Two bosons in a triple well, in one dimension

Two bosons (ħ = m = 1) move in the continuum on the whole line, in the potential v(x) = −2 exp(−(x + 3)²) − 2.5 exp(−x²) − 2 exp(−(x − 3)²). They have the softened dipolar repulsion w(r) = 0.5/(r² + 1)^(3/2). E is the lowest level, and E′ the second level.

Bounds, including those on v, orbital energies and Onsager's cost, are rounded outwards (lower ones down, upper ones up). Tabulated gaps come from the printed numbers.

Cutting the line at ±8 with Neumann conditions can only lower E, and v ≥ −0.001 outside. With one or two particles out there, their repulsion dropped and the rest bounded as below, the energy is at least −1.599 − 0.001 = −1.600 or −2 × 0.001 = −0.002. So a lower bound for |x| < 8 holds on the whole line, up to −1.600.

Inside the cuts, orbitals 1 to 5 have energies of at least −1.599, −1.209, −1.177, −0.293, −0.039. Dropping w gives E ≥ −2 × 1.599 = −3.198.

Onsager: w is positive definite, so the two particles with countercharges 0.2, 1 and 0.2 at −3, 0 and 3 have energy ≥ 0, self-terms included. In place of their repulsion, v gains 0.2w(|x + 3|) + w(|x|) + 0.2w(|x − 3|), at a cost of ½(2 + 0.2² + 1² + 0.2²)w(0) + 0.4w(3) + 0.04w(6) ≤ 0.777. The new levels inside the cuts give E ≥ −2 × 1.259 − 0.777 = −3.295, worse than dropping w.

A preliminary trial state gives E ≤ −2.94. Bazley's inequality w ≥ P[P(w + c)⁻¹P]⁻¹P − c holds for any projection P and shift c > 0. If P keeps the orbital products with energy under the cutoff −2.94 + c, all others stay at or above −2.94, and a finite matrix gives the bound. For the orbitals (1,1) alone, ⟨w⟩ ≈ 0.290 would become 1/3.259 − 0.1 ≈ 0.207 at c = 0.1. The cutoff −2.84 keeps one state and gives −2.992. The best trial state's main configurations in the first eight orbitals have these uncertified weights.
orbitals | energy | in that matrix's lowest state | in the best trial state (hard-wall orbitals)
(1,1) | −2 × 1.599 = −3.198 | 1.0000 | 0.8904
(1,3) | −1.599 − 1.177 = −2.776 | left out | 0.1064
(3,3) | −2 × 1.177 = −2.354 | left out | 0.0008
(2,2) | −2 × 1.209 = −2.418 | left out | 0.0007
(1,5) | −1.599 − 0.039 = −1.638 | left out | 0.0004
(4,4) | −2 × 0.293 = −0.586 | left out | 0.0003
(2,4) | −1.209 − 0.293 = −1.502 | left out | 0.0002
all others | – | under 0.0005 | 0.0008

Rayleigh–Ritz with walls at ±8 gives upper bounds, and gaps are relative to w's effect, 0.258.
c | cutoff | Neumann states | lower | upper | gap | time
0.1 | −2.84 | 1 | −2.992 | −2.907 | 33% | 40 ms
0.5 | −2.44 | 3 | −2.954 | −2.934 | 7.8% | 40 ms
1.5 | −1.44 | 12 | −2.9435 | −2.9369 | 2.6% | 40 ms
3 | 0.06 | 35 | −2.9409 | −2.9389 | 0.78% | 40 ms
10 | 7.06 | 191 | −2.940237 | −2.940174 | 0.024% | 80 ms
30 | 27.06 | 613 | −2.9402225 | −2.9402208 | 0.00066% | 0.49 s
So −2.9402225 ≤ E ≤ −2.9402208. Even without w, the enclosures of the orbital energies would leave a gap of 4.9×10⁻⁷. Removing one particle leaves one particle in [−1.59895, −1.59894], costing 1.3412708 to 1.3412825.

The same method encloses the other states.
state | bound without w (inside the cuts) | main orbitals and weight | lower | upper | minus E
second level | −2.808 | (1,2), 99% | −2.7696829 | −2.7696784 | [0.1705379, 0.1705441]
third level | −2.776 | (1,3), 88% | −2.6960740 | −2.6960691 | [0.2441468, 0.2441534]

Other repulsions give:
w | E | E′ − E
0.05/(r² + 1)^(3/2) | [−3.16907, −3.16906] | [0.36581, 0.36584]
0.125/(r² + 1)^(3/2) | [−3.12670, −3.12669] | [0.32968, 0.32970]
0.25/(r² + 1)^(3/2) | [−3.05899, −3.05898] | [0.27169, 0.27172]
0.75/(r² + 1)^(3/2) | [−2.85633, −2.85632] | [0.10252, 0.10254]